Casimir bounds for Cr₇ as a polyhedron of 8 triangles and 1 quadrilateral

All 7 sites are Cr³⁺ (s = 3/2). H = Σ J Sᵢ·Sⱼ over 14 bonds (model values, cm⁻¹):
J = 20 on 1–5, 2–3, 2–6, 3–4, 4–6, 5–7
J = 10 on 1–2, 1–3, 2–5, 3–5, 4–5, 4–7, 5–6, 6–7
Bound E₀, the lowest of its 16,384 energies, by splitting H into solvable pieces.

Bounds are rounded outwards (lower ones down, upper ones up). Gaps, the slack and its shares come from the printed numbers.

If H is a sum of pieces, E₀ is at least the sum of their lowest eigenvalues. S(A) sums the spins on the sites A, so S(A)² = Σ s(s+1) + 2Σ Sᵢ·Sⱼ. Two such spins of sizes a and b, coupled to c (written a ⊗ b → c), have S(A)·S(B) = [c(c+1) − a(a+1) − b(b+1)]/2. Images are under the 4 symmetries generated by (2 3)(4 6) and (1 7)(2 4)(3 6).

Minimizing each bond, E₀ ≥ −8×10×(3/2)×(3/2 + 1) − 6×20×(3/2)×(3/2 + 1) = −750. That would need S₅·S(1,2,3,4,6,7) = −6×3.75 = −22.5, below its minimum −15.

A star is a site with some of its neighbours. A linear program shares the couplings among stars:
  10 S₅·S(1,2,3,7) ≥ −10×(3/2)×(6 + 1) = −105; likewise S₅·S(1,4,6,7)
  10 S₂·S(1,3,6) ≥ −10×(3/2)×(9/2 + 1) = −82.5; likewise S₃·S(1,2,4), S₄·S(3,6,7) and S₆·S(2,4,7)
Pairs in several pieces get their full J: 2×10 = 20 on 1–5, 2–3, 2–6 (and pairs equivalent by symmetry). So E₀ ≥ −2×105 − 4×82.5 = −540. No weights do better: ⟨Sᵢ·Sⱼ⟩ = −2.25 on 1–2, 1–3, 2–5, 2–6, 3–4, 3–5, 4–5, 4–7, 5–6, 6–7; −3 on 1–5, 5–7; −3.75 on 2–3, 4–6 obeys all such inequalities at this energy. But it makes S(1,2,3,5)² = 15 + 2×(−4×2.25 − 3 − 3.75) = −16.5, below its minimum 0.

Adding triangles and tetrahedra:
  5 S(1,2,3,5)² ≥ 0; likewise S(4,5,6,7)²
  5 S₂·S(3,6) ≥ −5×(3/2)×(3 + 1) = −30; likewise S₃·S(2,4), S₄·S(3,6) and S₆·S(2,4)
  10 S₅·S(1,7) ≥ −10×(3/2)×(3 + 1) = −60
  10 S₂·S₆ ≥ −10×(3/2)×(3/2 + 1) = −37.5; likewise S₃·S₄
Pairs in several pieces get their full J: 2×10 = 20 on 1–5; 10 + 2×5 = 20 on 2–3, 2–6 (and pairs equivalent by symmetry). Subtract the squares' s(s+1) terms, 40×3.75 = 150. So E₀ ≥ −4×30 − 60 − 2×37.5 − 150 = −405. Bicliques such as S(2,4)·S(3,5,6) gain nothing.

S(A)², S(B)² and S(A)·S(B) commute, so mixed pieces are solvable too, bonded or not:
  6.25 S₂·S(1,3,5,6) + 1.175 S(1,3,5,6)² is least at 3/2 ⊗ 3 → 3/2: 6.25×(−6) + 1.175×12 = −23.4 [4 images]
  −2.35 S₁·S(4,6,7) + 0.7 S(4,6,7)² is least at 3/2 ⊗ 5/2 → 4: −2.35×3.75 + 0.7×8.75 = −2.6875 [2 images]
  3.05 S₂·S(3,6) − 1.175 S(3,6)² is least at 3/2 ⊗ 3 → 3/2: 3.05×(−6) − 1.175×12 = −32.4 [4 images]
  15.3 S₅·S(1,7) + 2.35 S(1,7)² is least at 3/2 ⊗ 3 → 3/2: 15.3×(−6) + 2.35×12 = −63.6
  −0.95 S₅·S(2,6) + 0.7 S(2,6)² is least at 3/2 ⊗ 1 → 5/2: −0.95×1.5 + 0.7×2 = −0.025 [2 images]
Pairs in several pieces get their full J: 6.25 + 2.35 + 1.4 = 10 on 1–2; 2.35 − 2.35 = 0 on 1–4; 15.3 + 2×2.35 = 20 on 1–5; 4.7 − 2×2.35 = 0 on 1–7; 2×6.25 + 2×3.05 + 1.4 = 20 on 2–3, 2–6; 2×2.35 − 2×2.35 = 0 on 2–4; 6.25 + 2×2.35 − 0.95 = 10 on 2–5 (and pairs equivalent by symmetry). Subtract the squares' s(s+1) terms, 21.1×3.75 = 79.125. So E₀ ≥ −4×23.4 − 2×2.6875 − 4×32.4 − 63.6 − 2×0.025 − 79.125 = −371.35.

Any state's mean energy bounds E₀ from above. A collinear state with 2, 4, 5 down frustrates 1–3, 2–5, 4–5, 6–7 and gives −6×45 − 4×22.5 + 4×22.5 = −270. In a coupled state Sᵢ acts as gᵢS(A) (projection theorem), with g = 1 at first. Joining A to B adds the energy K times the product S(A)·S(B), where K = Σ J gᵢgⱼ over the bonds between them:
  Align S(1,7) to 3: g = 1/2.
  Align S(2,4) to 3: g = 1/2.
  Align S(3,6) to 3: g = 1/2.
  S(2,4) with S(3,6), 3 ⊗ 3 → 0: product (0 − 12 − 12)/2 = −12, K = 4×20×(1/2)×(1/2) = 20, energy −240.
  S(1,7) with S₅, 3 ⊗ 3/2 → 3/2: product (3.75 − 12 − 3.75)/2 = −6, K = 2×20×(1/2) = 20, energy −120.
So E₀ ≤ −240 − 120 = −360, with S = 3/2 carried by S(1,5,7).

method | certified E₀ | relative gap to −361.43
14 bonds | ≥ −750.00 | 108%
+ 109 stars | ≥ −540.00 | 49%
+ 12 triangles and tetrahedra | ≥ −405.00 | 12%
+ 21 bicliques | ≥ −405.00 | 12%
13 pieces as above | ≥ −371.35 | 2.7%
best mixed pieces found (<0.1 s) | ≥ −371.26 | 2.7%
SDP, ⟨O†O⟩ ≥ 0 for O linear in the spins (8 moments, <0.1 s) | ≥ −450.01 | 25%
SDP, O quadratic (79 moments, <0.1 s) | ≥ −362.34 | 0.25%
collinear | ≤ −270.00 | 25%
coupled | ≤ −360.00 | 0.40%
diagonalization (blocks ≤ 426, 0.3 s) | −361.44 to −361.43 | 0

Uncertified ⟨Sᵢ·Sⱼ⟩, averaged over images, in the ground state (coupled state in brackets): −0.07 (0.00) on 1–2, −2.99 (−3.00) on 1–5, −2.96 (−3.00) on 2–3, −0.01 (0.00) on 2–5, −3.01 (−3.00) on 2–6. The last split's slack, −361.43 + 371.35 = 9.92, divides among its pieces by how far their means in that state (from unrounded correlations) exceed their minima:
piece | mean | minimum | share with images
6.25 S₂·S(1,3,5,6) + 1.175 S(1,3,5,6)² | −21.98 | −23.4 | 57%
−0.95 S₅·S(2,6) + 0.7 S(2,6)² | 1.05 | −0.025 | 22%
−2.35 S₁·S(4,6,7) + 0.7 S(4,6,7)² | −2.03 | −2.6875 | 13%
3.05 S₂·S(3,6) − 1.175 S(3,6)² | −32.26 | −32.4 | 6%
15.3 S₅·S(1,7) + 2.35 S(1,7)² | −63.38 | −63.6 | 2%

Diagonalization finds S = 3/2 for the ground state. It puts other total spins, led by 1/2, above −346.61, so at least 14.82 cm⁻¹ higher.